Barta and Temple with polynomials for a Coulomb-plus-quadratic potential in a box

(a) A particle in the interval 0 < x < 1, with ψ = 0 on the boundary, has H = −d²/dx² + V with V = 2/x + 2x² (ħ²/2m = 1). E₀ is its lowest energy. Enclose E₀.
(b) As in (a), with V = 4/x + 2x².

Bounds are rounded outwards (lower ones down, upper ones up), the second level without V is rounded down, and energy variances are rounded up. Gaps and percentages come from the rounded numbers as printed.

(a) Writing ψ = xf(x) makes f a radial function in 3 dimensions, with ∇²f = f″ + 2f′/x and weight x².

If f > 0 inside, Barta's inequality gives E₀ ≥ inf U, where U = Hf/f.

For f = (1 − x)(1 + x) = 1 − x², Hf = 2/x + 6 − 2x + 2x² − 2x⁴, and
  x(1 − x)(1 + x)(U − 49/4) = 2 − 25x/4 − 2x² + 57x³/4 − 2x⁵ = (x − 1/2)²[x(1 − x)(4 + 2x) + 35x/4 + 239/96] + (841/96)(x − 23/58)² ≥ 0
so E₀ ≥ 49/4 = 12.25.

For f = (1 − x)(1 + 2x − 5x²/3) = 1 + x − 11x²/3 + 5x³/3, Hf = 24 − 82x/3 + 16x²/3 + 2x³ − 22x⁴/3 + 10x⁵/3, and
  (3 + 6x − 5x²)(U − 217/15) = 143/5 − 484x/5 + 235x²/3 + 12x³ − 10x⁴ = (x − 3/5)²[(1 − x)(10 + 10x) + 215/6] + (361/10)(x − 11/19)² ≥ 0
so E₀ ≥ 217/15 > 14.4666.

Without V the second level of this sector is 4π² > 39. As
  x(V − 15/4) = 2 − 15x/4 + 2x³ = 2x(x − 3/4)² + 3(x − 13/16)² + 5/256 ≥ 0
H's second level is E₁ ≥ 39 + 15/4 > 42 = ρ. If E₁ ≥ ρ, then (H − E₀)(H − ρ) ≥ 0, so a state of mean energy η < ρ and variance σ² gives Temple's bounds η − σ²/(ρ − η) ≤ E₀ ≤ η.

For f = 1 + 3x/2 − 9x²/2 + 2x³, (H − 15)f = −1/x + 15 − 111x/2 + 147x²/2 − 27x³ − 9x⁴ + 4x⁵. Averaging over the normalized measure, ⟨xⁿ⟩ = 3/(n + 3). Then
  ‖f‖² = ⟨1 + 3x − 27x²/4 − 19x³/2 + 105x⁴/4 − 18x⁵ + 4x⁶⟩ = 1 + 9/4 − 81/20 − 19/4 + 45/4 − 27/4 + 4/3 = 17/60
  (f, (H − 15)f) = ⟨−1/x + 27/2 − 57x/2 − 317x²/4 + 363x³ − 1965x⁴/4 + 259x⁵ − 15x⁶/2 − 36x⁷ + 8x⁸⟩ = −3/2 + 27/2 − 171/8 − 951/20 + 363/2 − 5895/28 + 777/8 − 5/2 − 54/5 + 24/11 = 71/1540
  ‖(H − 15)f‖² = ⟨1/x² − 30/x + 336 − 1812x + 21357x²/4 − 17901x³/2 + 32485x⁴/4 − 2850x⁵ − 1038x⁶ + 1074x⁷ − 135x⁸ − 72x⁹ + 16x¹⁰⟩ = 3 − 45 + 336 − 1359 + 64071/20 − 17901/4 + 97455/28 − 4275/4 − 346 + 1611/5 − 405/11 − 18 + 48/13 = 160/1001
so η = 15 + (71/1540)/(17/60) = 19848/1309 and σ² = (160/1001)/(17/60) − (213/1309)² < 0.538. Thus E₀ ≥ 19848/1309 − 0.538/(42 − 19848/1309) > 15.1426.

So 15.1426 ≤ E₀ ≤ 15.1628, a gap of 0.20% of the kinetic energy (10.0). Numerically (uncertified) E₀ ≈ 15.15957. On the same scale the lower bounds 12.2500, 14.4666 and 15.1426 miss it by 29%, 6.9% and 0.17%, and the upper by 0.032%.

(b) For f = (1 − x)(1 + 14x/9) = 1 + 5x/9 − 14x²/9, Hf = 26/(9x) + 104/9 − 56x/9 + 2x² + 10x³/9 − 28x⁴/9, and
  x(1 − x)(9 + 14x)(U − 33/2) = 26 − 89x/2 − 277x²/2 + 249x³ + 10x⁴ − 28x⁵ = (x − 1/2)²[x(1 − x)(46 + 28x) + 192x + 104] ≥ 0
so E₀ ≥ 33/2 = 16.5.

For f = (1 − x)(1 + 3x − 2x²) = 1 + 2x − 5x² + 2x³, Hf = 38 − 44x + 10x² + 4x³ − 10x⁴ + 4x⁵, and
  (1 − x)(1 + 3x − 2x²)(U − 18) = 20 − 80x + 100x² − 32x³ − 10x⁴ + 4x⁵ = (x − 3/5)²[4x(x − 13/20)² + (6657/125 − 4137x/100)] + (x − 113/125)² + 166/15625 ≥ 0
so E₀ ≥ 18.

As
  x(V − 6) = 4 − 6x + 2x³ = (1 − x)²(4 + 2x) ≥ 0
H's second level is E₁ ≥ 39 + 6 = 45 = ρ.

For f = 1 + 5x/2 − 6x² + 5x³/2, (H − 20)f = −1/x + 26 − 104x + 132x² − 45x³ − 12x⁴ + 5x⁵. Averaging over the normalized measure, ⟨xⁿ⟩ = 3/(n + 3). Then
  ‖f‖² = ⟨1 + 5x − 23x²/4 − 25x³ + 97x⁴/2 − 30x⁵ + 25x⁶/4⟩ = 1 + 15/4 − 69/20 − 25/2 + 291/14 − 45/4 + 25/12 = 44/105
  (f, (H − 20)f) = ⟨−1/x + 47/2 − 33x − 573x²/2 + 974x³ − 2353x⁴/2 + 575x⁵ − 28x⁶ − 60x⁷ + 25x⁸/2⟩ = −3/2 + 47/2 − 99/4 − 1719/10 + 487 − 7059/14 + 1725/8 − 28/3 − 18 + 75/22 = −1511/9240
  ‖(H − 20)f‖² = ⟨1/x² − 52/x + 884 − 5672x + 17770x² − 29772x³ + 26150x⁴ − 9124x⁵ − 2183x⁶ + 2400x⁷ − 306x⁸ − 120x⁹ + 25x¹⁰⟩ = 3 − 78 + 884 − 4254 + 10662 − 14886 + 78450/7 − 6843/2 − 2183/3 + 720 − 918/11 − 30 + 75/13 = 7753/6006
so η = 20 + (−1511/9240)/(44/105) = 75929/3872 and σ² = (7753/6006)/(44/105) − (1511/3872)² < 2.93. Thus E₀ ≥ 75929/3872 − 2.93/(45 − 75929/3872) > 19.494.

So 19.494 ≤ E₀ ≤ 19.610, a gap of 1.1% of the kinetic energy (10.4). Numerically (uncertified) E₀ ≈ 19.5628. On the same scale the lower bounds 16.500, 18.000 and 19.494 miss it by 29%, 15% and 0.66%, and the upper by 0.45%.